The Jordan–Wigner solution of a cluster–Ising model on an open chain of five sites

Each site has a spin ½ with Pauli matrices X, Y, Z, and a string is a product of these. Enclose the lowest eigenvalue E₀ of
  (a) H = 2X₁Z₂X₃ + 2X₂Z₃X₄ + 2X₃Z₄X₅ + Y₁Y₂ + Y₂Y₃ + Y₃Y₄ + Y₄Y₅
  (b) H = −3X₁Z₂X₃ − 3X₂Z₃X₄ − 3X₃Z₄X₅ + Y₁Y₂ − 2Y₂Y₃ + 2Y₃Y₄ + Y₄Y₅
  (c) H = −3X₁Z₂X₃ − 3X₂Z₃X₄ − 3X₃Z₄X₅ + Y₁Y₂ + Y₂Y₃ + Y₃Y₄ + Y₄Y₅

Bounds, including intermediate ones, are rounded outwards (lower ones down, upper ones up). Percentages come from the rounded numbers as printed.

(a) Let aⱼ = Z₁⋯Zⱼ₋₁Xⱼ and bⱼ = Z₁⋯Zⱼ₋₁Yⱼ, which all anticommute and square to 1. Then X₁Z₂X₃ = ia₃b₁, X₂Z₃X₄ = ia₄b₂, X₃Z₄X₅ = ia₅b₃, Y₁Y₂ = ia₁b₂, Y₂Y₃ = ia₂b₃, Y₃Y₄ = ia₃b₄, Y₄Y₅ = ia₄b₅. So H = Σ Mⱼₖ iaⱼbₖ. Rotating the a's and the b's separately makes M diagonal, so the levels are Σ ±ε over its singular values ε.

Here M = [[0, 1, 0, 0, 0], [0, 0, 1, 0, 0], [2, 0, 0, 1, 0], [0, 2, 0, 0, 1], [0, 0, 2, 0, 0]] and MMᵀ = [[1, 0, 0, 2, 0], [0, 1, 0, 0, 2], [0, 0, 5, 0, 0], [2, 0, 0, 5, 0], [0, 2, 0, 0, 4]], with characteristic polynomial x⁵ − 16x⁴ + 86x³ − 160x² + 25x = x(x − 5)²(x² − 6x + 1). Its roots x = ε² give
  ε² = 5, so ε = √5, twice
  ε² = 0, so ε = 0
  ε² = 3 − 2√2, so 0.414 < ε < 0.415
  ε² = 3 + 2√2, so 2.414 < ε < 2.415
The lowest level is at least −0.415 − √5 − √5 − 2.415 = −283/100 − 2√5 ≥ −7.303 and at most −7.300.

So −7.303 ≤ E₀ ≤ −7.300, and a zero mode makes it degenerate. The term-by-term bound, −10, is 37% deeper than this lower bound.

(b) Here M = [[0, 1, 0, 0, 0], [0, 0, −2, 0, 0], [−3, 0, 0, 2, 0], [0, −3, 0, 0, 1], [0, 0, −3, 0, 0]] and MMᵀ = [[1, 0, 0, −3, 0], [0, 4, 0, 0, 6], [0, 0, 13, 0, 0], [−3, 0, 0, 10, 0], [0, 6, 0, 0, 9]], with characteristic polynomial x⁵ − 37x⁴ + 456x³ − 1885x² + 169x = x(x − 13)²(x² − 11x + 1). Its roots x = ε² give
  ε² = 13, so ε = √13, twice
  ε² = 0, so ε = 0
  ε² = 11/2 − 3√13/2, so 0.302 < ε < 0.303
  ε² = 11/2 + 3√13/2, so 3.302 < ε < 3.303
The lowest level is at least −0.303 − 3.303 − √13 − √13 = −1803/500 − 2√13 ≥ −10.818 and at most −10.815.

So −10.818 ≤ E₀ ≤ −10.815, and a zero mode makes it degenerate. The term-by-term bound, −15, is 39% deeper than this lower bound.

(c) Here M = [[0, 1, 0, 0, 0], [0, 0, 1, 0, 0], [−3, 0, 0, 1, 0], [0, −3, 0, 0, 1], [0, 0, −3, 0, 0]] and MMᵀ = [[1, 0, 0, −3, 0], [0, 1, 0, 0, −3], [0, 0, 10, 0, 0], [−3, 0, 0, 10, 0], [0, −3, 0, 0, 9]], with characteristic polynomial x⁵ − 31x⁴ + 321x³ − 1120x² + 100x = x(x − 10)²(x² − 11x + 1). Its roots x = ε² give
  ε² = 10, so ε = √10, twice
  ε² = 0, so ε = 0
  ε² = 11/2 − 3√13/2, so 0.302 < ε < 0.303
  ε² = 11/2 + 3√13/2, so 3.302 < ε < 3.303
The lowest level is at least −0.303 − √10 − √10 − 3.303 = −1803/500 − 2√10 ≥ −9.931 and at most −9.928.

So −9.931 ≤ E₀ ≤ −9.928, and a zero mode makes it degenerate. The term-by-term bound, −13, is 31% deeper than this lower bound.